Which solvable potential comes closest to the Cornell potential for charmonium?

In the continuum in three dimensions, H = −0.625∇² + V(r), in GeV and GeV⁻¹, for two quarks of mass 1.6, with V(r) = −0.6/r + 0.2r. With n radial nodes, bound the levels (n = 0, ℓ = 3), (n = 2, ℓ = 1), (n = 3, ℓ = 0) and (n = 0, ℓ = 6) by pointwise comparison with solvable potentials. Errors, in brackets, are relative to the kinetic energy.

Bounds are rounded outwards (lower ones down, upper ones up). Errors and the gap come from the printed numbers.

Let U be V plus the centrifugal term. If U − W ≥ c everywhere, min–max puts each level above c plus W's level, and U − W ≤ c puts it below. Each c is proved in interval arithmetic, for rounded parameters. Only some of the forms tried are listed. On each side the last is the best, leaving aside any that barely improves on a simpler one. Errors are measured from the middle of the node count's interval.

For n = 0, ℓ = 3, U = −0.6/r + 0.2r + 7.5/r², and a validated node count gives 1.34292 < E < 1.34293, with a kinetic energy near 0.539.
- The Coulomb form, W = 0.625[s(s − 1)/r² − b/r], has the level 0.625[−b²/(2n + 2s)²]. With s = 4 and b = 7.27: W = 7.5/r² − 4.54375/r and U − W ≥ 1.7762, tightest at r ≈ 4.4. Adding 0.625[−(7.27/8)²] ≈ −0.5161 gives E ≥ 1.260 (15%).
- The Pöschl–Teller form, W = 0.625[α²s(s − 1)/sinh²(αr) − α²b(b + 1) sech²(αr)], has the level 0.625[−α²(b − s − 2n)²] if b > s + 2n. With α = 0.12, s = 3.63 and b = 15.1: W = 0.0859221/sinh²(0.12r) − 2.18799 sech²(0.12r) and U − W ≥ 2.5237, tightest at r ≈ 5.8. Adding 0.625[−(0.12·11.47)²] ≈ −1.18405 gives E ≥ 1.3396 (0.62%).
- From below, the search found no gain from moving s away from 4 in the Coulomb form.
- The oscillator form, W = 0.625[s(s − 1)/r² + b²r²], has the level 0.625[b(4n + 2s + 1)]. With s = 4 and b = 0.193: W = 7.5/r² + 0.023280625r² and U − W ≤ 0.2987, tightest at r ≈ 4.8. Adding 0.625[0.193·9] ≈ 1.0856 gives E ≤ 1.385 (7.8%).
- The trigonometric Rosen–Morse form, W = 0.625[s(s − 1)α²/sin²(αr) − bα cot(αr)], has the level 0.625[−b²/(2n + 2s)² + α²(n + s)²] inside a wall at π/α. With α = 0.21, s = 4.97 and b = 7.54: W = 0.54383293125/sin²(0.21r) − 0.989625 cot(0.21r) and U − W ≤ 1.02634, tightest at r ≈ 3.4 and 5.9. Adding 0.625[1.0437² − (7.54/9.94)²] ≈ 0.32119 gives E ≤ 1.3476 (0.87%).
- From above, the search found no gain from moving s away from 4 in the oscillator form.
The gap is 1.5%. This is how far the two best curves lie from U:
r | 2.4 | 3.4 | 4.6 | 6 | 7.4
probability inside r | 2% | 14% | 49% | 85% | 98%
Pöschl–Teller, below | 0.01674 | 0.00085 | 0.00187 | 0.00008 | 0.01162
trigonometric Rosen–Morse, above | 0.03167 | 0.00007 | 0.00196 | 0.00008 | 0.01782

For n = 2, ℓ = 1, U = −0.6/r + 0.2r + 1.25/r², and a validated node count gives 1.6661 < E < 1.6662, with a kinetic energy near 0.657.
- Coulomb, with s = 2 and b = 7.21: W = 1.25/r² − 4.50625/r and U − W ≥ 1.7677, tightest at r ≈ 4.4. Adding 0.625[−(7.21/8)²] ≈ −0.5077 gives E ≥ 1.260 (62%).
- Pöschl–Teller, with α = 0.13, s = 1.64 and b = 14.6: W = 0.0110864/sinh²(0.13r) − 2.405715 sech²(0.13r) and U − W ≥ 2.4827, tightest at r ≈ 1.5 and 7.4. Adding 0.625[−(0.13·8.96)²] ≈ −0.8480 gives E ≥ 1.634 (4.9%).
- Oscillator, with s = 2 and b = 0.165: W = 1.25/r² + 0.017015625r² and U − W ≤ 0.4895, tightest at r ≈ 6.3. Adding 0.625[0.165·13] ≈ 1.3406 gives E ≤ 1.831 (25%).
- Trigonometric Rosen–Morse, with α = 0.24, s = 2.76 and b = 5.1: W = 0.1748736/sin²(0.24r) − 0.765 cot(0.24r) and U − W ≤ 1.0807, tightest at r ≈ 1.6 and 7.3. Adding 0.625[1.1424² − (5.1/9.52)²] ≈ 0.636305 gives E ≤ 1.718 (7.9%).

For n = 3, ℓ = 0, U = −0.6/r + 0.2r, and a validated node count gives 1.8121 < E < 1.8122, with a kinetic energy near 0.722.
- Pöschl–Teller, with α = 0.18, s = 0.67 and b = 10.9: W = −0.004477275/sinh²(0.18r) − 2.6266275 sech²(0.18r) and U − W ≥ 2.039, tightest at r ≈ 0.44 and 7.2. Adding 0.625[−(0.18·4.23)²] ≈ −0.3623 gives E ≥ 1.676 (19%).
- Oscillator, with s = 1 and b = 0.157: W = 0.015405625r² and U − W ≤ 0.5596, tightest at r ≈ 6.9. Adding 0.625[0.157·15] ≈ 1.4719 gives E ≤ 2.032 (30%).
- Trigonometric Rosen–Morse, with α = 0.25, s = 1.74 and b = 3.92: W = 0.050296875/sin²(0.25r) − 0.6125 cot(0.25r) and U − W ≤ 1.1848, tightest at r ≈ 0.94 and 8.2. Adding 0.625[1.185² − (3.92/9.48)²] ≈ 0.7708 gives E ≤ 1.956 (20%).

For n = 0, ℓ = 6, U = −0.6/r + 0.2r + 26.25/r², and a validated node count gives 2.00178 < E < 2.00179, with a kinetic energy near 0.728.
- Coulomb, with s = 7 and b = 15: W = 26.25/r² − 9.375/r and U − W ≥ 2.6495, tightest at r ≈ 6.6. Adding 0.625[−(15/14)²] ≈ −0.7175 gives E ≥ 1.932 (9.6%).
- Pöschl–Teller, with α = 0.08, s = 6.5 and b = 27.5: W = 0.143/sinh²(0.08r) − 3.135 sech²(0.08r) and U − W ≥ 3.76449, tightest at r ≈ 5.4 and 7.8. Adding 0.625[−(0.08·21)²] ≈ −1.76400 gives E ≥ 2.0004 (0.19%).
- Oscillator, with s = 7 and b = 0.156: W = 26.25/r² + 0.01521r² and U − W ≤ 0.5691, tightest at r ≈ 7.0. Adding 0.625[0.156·15] ≈ 1.4625 gives E ≤ 2.032 (4.2%).
- Trigonometric Rosen–Morse, with α = 0.15, s = 8.51 and b = 14.1: W = 0.89873578125/sin²(0.15r) − 1.321875 cot(0.15r) and U − W ≤ 1.41464, tightest at r ≈ 5.0 and 7.8. Adding 0.625[1.2765² − (14.1/17.02)²] ≈ 0.58947 gives E ≤ 2.0042 (0.33%).

By these comparisons, the step from (n = 0, ℓ = 3) up to (n = 2, ℓ = 1) is between 0.286 and 0.379, which proves their order.